The quantum defect of the 1s nf series around a charge 3 with an inner particle of mass 1 and charge −2

In atomic units and in the continuum, with a fixed centre, H = p₁²/2 + p₂²/2 − 6/r₁ − 3/r₂ + 2/r₁₂. Write its levels with L = 3 and odd parity as −18 + εₙ, for n = 4, 5, …, and bound εₙ.

Final and intermediate bounds are rounded outwards (lower ones down, upper ones up), with their coefficients rounded in the safe direction. Gaps come from the printed bounds.

1. Projection. Let P put particle 1 in e^(−6r), at −18. States orthogonal to P lie above −9/2 − 9/2 = −9 even without repulsion. As ⟨r₁²⟩ = 1/12 ≤ 0.289², Pr₁₂P ≤ √(r² + 0.289²)P, with r = r₂. By Cauchy–Schwarz 1/r₁₂ ≥ P(Pr₁₂P)⁻¹P, so the εₙ lie above the f levels of V = −3/r + 2/√(r² + 0.289²).

2. Tangents. With y = r/0.289, the repulsion is 0.578f(y)/r², where f = y²/√(1 + y²). Its slope y(y² + 2)/(1 + y²)^(3/2) rises until y = √2 and then stays above 1, so f lies above its tangents of slope at most 1, whose coefficients are rounded down here. Each gives a Coulomb potential with a 1/r² term, which is solved by lowering ℓ and n by some δ. The rows include the best of six tangents tried.
At y = 8/15, the line 0.836y − 0.196 gives V ≥ −1.328/r − 0.114/r², δ = 3.5 − √(3.5² − 0.228) ≤ 0.0328 and ε₄ ≥ −1.328²/(2·3.9672²) ≥ −0.056028.
At y = 3/4, the line 0.984y − 0.288 gives V ≥ −1.032/r − 0.167/r², δ = 3.5 − √(3.5² − 0.334) ≤ 0.0481 and ε₄ ≥ −1.032²/(2·3.9519²) ≥ −0.034098.
At y² = (√5 − 1)/2, the line y − 0.301 gives V ≥ −1/r − 0.174/r², δ = 3.5 − √(3.5² − 0.348) ≤ 0.0501 and ε₄ ≥ −1²/(2·3.9499²) ≥ −0.032048.

3. Trial states. The cloud of e^(−6r) has the potential 1/r − (6 + 1/r)e^(−12r) < 1/r. So outer orbitals of charge 1 give εₙ ≤ −1/(2n²), by min–max. In particular ε₄ ≤ −1/32 = −0.03125.

Result: −0.032048 ≤ ε₄ ≤ −0.03125. Relative to the fully screened binding energy, 1/32, the gaps are 79.3% (slope 0.836), 9.1% (slope 0.984) and 2.6% (slope 1). Higher up, with the best of these lines each time:
−0.02041 ≤ −1²/(2·4.9499²) ≤ ε₅ ≤ −1/50 = −0.02
−0.01413 ≤ −1²/(2·5.9499²) ≤ ε₆ ≤ −1/72 ≤ −0.01388
−0.007912 ≤ −1²/(2·7.9499²) ≤ ε₈ ≤ −1/128 ≤ −0.007812
−0.0012563 ≤ −1²/(2·19.9499²) ≤ ε₂₀ ≤ −1/800 = −0.00125
Every member's quantum defect lies between 0 and 0.0501.

Second case. With a fixed centre, H = p₁²/2 + p₂²/2 − 8/r₁ − 4/r₂ + 2/r₁₂. Write its levels with L = 3 and odd parity as −32 + εₙ, for n = 4, 5, …, and bound εₙ.

1. Projection. Let P put particle 1 in e^(−8r), at −32. States orthogonal to P lie above −8 − 8 = −16 even without repulsion. As ⟨r₁²⟩ = 3/64 ≤ 0.217², Pr₁₂P ≤ √(r² + 0.217²)P, with r = r₂. By Cauchy–Schwarz 1/r₁₂ ≥ P(Pr₁₂P)⁻¹P, so the εₙ lie above the f levels of V = −4/r + 2/√(r² + 0.217²).

2. Tangents. With y = r/0.217, the repulsion is 0.434f(y)/r², where f = y²/√(1 + y²).
At y = 8/15, the line 0.836y − 0.196 gives V ≥ −2.328/r − 0.0851/r², δ = 3.5 − √(3.5² − 0.1702) ≤ 0.0244 and ε₄ ≥ −2.328²/(2·3.9756²) ≥ −0.17145.
At y = 3/4, the line 0.984y − 0.288 gives V ≥ −2.032/r − 0.125/r², δ = 3.5 − √(3.5² − 0.25) ≤ 0.0359 and ε₄ ≥ −2.032²/(2·3.9641²) ≥ −0.13138.
At y² = (√5 − 1)/2, the line y − 0.301 gives V ≥ −2/r − 0.131/r², δ = 3.5 − √(3.5² − 0.262) ≤ 0.0377 and ε₄ ≥ −2²/(2·3.9623²) ≥ −0.12739.

3. Trial states. The cloud of e^(−8r) has the potential 1/r − (8 + 1/r)e^(−16r) < 1/r. So outer orbitals of charge 2 give εₙ ≤ −2/n², by min–max. In particular ε₄ ≤ −1/8 = −0.125.

Result: −0.12739 ≤ ε₄ ≤ −0.125. Relative to the fully screened binding energy, 1/8, the gaps are 37.2% (slope 0.836), 5.1% (slope 0.984) and 1.9% (slope 1). Higher up, with the best of these lines each time:
−0.0813 ≤ −2²/(2·4.9623²) ≤ ε₅ ≤ −2/25 = −0.08
−0.05627 ≤ −2²/(2·5.9623²) ≤ ε₆ ≤ −1/18 ≤ −0.05555
−0.03155 ≤ −2²/(2·7.9623²) ≤ ε₈ ≤ −1/32 = −0.03125
−0.005019 ≤ −2²/(2·19.9623²) ≤ ε₂₀ ≤ −1/200 = −0.005
Every member's quantum defect lies between 0 and 0.0377.